Bounds from concavity in the spinless t–V model on a chain with four-rings and five sites per cell at n = 1/2

Spinless fermions move on an infinite one-dimensional lattice with sites A, B, C, D and E in each cell. Each cell's bonds, with the far end's cell offset in brackets, are of four types:
  α: A–E
  β: B–C, B–D
  γ: C–E, D–E
  δ: A–A(1)
Coordination numbers are 3 for A and E, and 2 for B, C and D.

  H = Σ_bonds [−t T_ij + V q_i q_j],

with T_ij = c†_i c_j + h.c. and q_i = n_i − ½. Here t = 1 and V = 1. There are n = 1/2 fermions per site, or 5/2 per cell, and e is the ground-state energy per site. What do energy bounds at other values of V prove about w = ⟨∂H/∂V⟩ per site, in any ground state at V = 1?

Bounds on e and w are rounded outwards (lower ones down, upper ones up). Gaps come from the printed numbers.

Here w = 0.2⟨q_i q_j on α bonds⟩ + 0.4⟨q_i q_j on β bonds⟩ + 0.4⟨q_i q_j on γ bonds⟩ + 0.2⟨q_i q_j on δ bonds⟩, averaged over equivalent terms. The ground state at V = 1 is a trial state at any other V, so e(V) ≤ e(1) + (V − 1)w. A lower bound at a larger V therefore limits w from below, and one at a smaller V from above.

Lower bounds come from Anderson's argument. In a symmetry-averaged state equivalent terms have equal means, so one cell of H has the same mean as any cluster operator h with the same total coefficient for each type of term. That mean is at least the lowest level of h over all particle numbers. The equivalent sites are C ~ D. The coefficients are optimized on the sites A0 B0 C0 D0 E0 A1, and then on A0 E0 A1 B1 C1 D1 E1 A2 B2 C2 D2 E2 A3, there with T_ij and q_i q_j allowed on further pairs, in 8 s a point. Sites are named by position, so B1 is site B of cell 1. Upper bounds are from matrix-product states of bond dimension up to 56. The gap between the two is given relative to the energy that the upper bound gains over uncorrelated sites, filled at random. These have energy 0.

At V = 1, with sites numbered from 1 as listed, the coefficients on six sites round to
  h = −T_15 − 2(T_23 + T_24)/2 − 2(T_35 + T_45)/2 − T_16 + q_1 q_5 + 2(q_2 q_3 + q_2 q_4)/2 + 2(q_3 q_5 + q_4 q_5)/2 + q_1 q_6.
With 0, 1, 2, … fermions the lowest levels are about 1.50, −1.84, −3.65, −4.056, −3.65, −1.84, 1.50. The proved minimum gives e ≥ −4.0561/5 ≥ −0.8113.

At V = 2, the coefficients on six sites round to
  h = −T_15 − 2(T_23 + T_24)/2 − 2(T_35 + T_45)/2 − T_16 + 2 q_1 q_5 + 4(q_2 q_3 + q_2 q_4)/2 + 4(q_3 q_5 + q_4 q_5)/2 + 2 q_1 q_6.
The levels are about 3.00, −1.56, −4.09, −5.001, −4.09, −1.56, 3.00. The proved minimum gives e ≥ −5.0011/5 ≥ −1.0003.

The table's other lower bounds, including all those on 13 sites, come from separate certificates that are not shown. Unless stated otherwise, what follows uses the better lower bound in each row.
V | lower bound, 6 sites | lower bound, 13 sites | upper bound | gap
0 | −0.6603 | −0.6151 | – | –
0.25 | −0.6940 | −0.6385 | – | –
0.5 | −0.7305 | −0.6669 | −0.6623 | 0.69%
0.75 | −0.7696 | −0.6999 | – | –
1 | −0.8113 | −0.7368 | −0.7312 | 0.77%
1.5 | −0.9015 | −0.8213 | – | –
2 | −1.0003 | −0.9186 | −0.9145 | 0.45%
3 | −1.2195 | −1.1432 | – | –
4 | −1.4614 | −1.3944 | – | –

The chords from V = 1 are:
  to 0: w ≤ (−0.7312 + 0.6151) ≤ −0.116
  to 0.25: w ≤ (−0.7312 + 0.6385)/0.75 ≤ −0.123
  to 0.5: w ≤ (−0.7312 + 0.6669)/0.5 ≤ −0.128
  to 0.75: w ≤ (−0.7312 + 0.6999)/0.25 ≤ −0.125
  to 1.5: w ≥ (−0.8213 + 0.7312)/0.5 ≥ −0.181
  to 2: w ≥ (−0.9186 + 0.7312) ≥ −0.188
  to 3: w ≥ (−1.1432 + 0.7312)/2 ≥ −0.206
  to 4: w ≥ (−1.3944 + 0.7312)/3 ≥ −0.222
So −0.181 ≤ w ≤ −0.128, from V = 1.5 and 0.5. The trial state has −0.154 (uncertified). With six sites the range is −0.244 to −0.070. The short chord to 0.75 is not the best, and over so small a step the gap 0.0056 amounts to 0.022 in w.

At V = 0.5 the best chords go to 1 and 0.25: w ≥ (−0.7368 + 0.6623)/0.5 ≥ −0.149 and w ≤ (−0.6623 + 0.6385)/0.25 ≤ −0.095, against −0.120 in the trial state.
At V = 2 the best chords go to 3 and 1.5: w ≥ (−1.1432 + 0.9145) ≥ −0.229 and w ≤ (−0.9145 + 0.8213)/0.5 ≤ −0.186, against −0.209 in the trial state.
Thus w falls by at least 0.037 from V = 0.5 to 2. Concavity also fills in the table: e(1.25) is at least the average of −0.7368 and −0.8213, so at least −0.7791, and at most −0.7312 + 0.25 × (−0.128) ≤ −0.7632.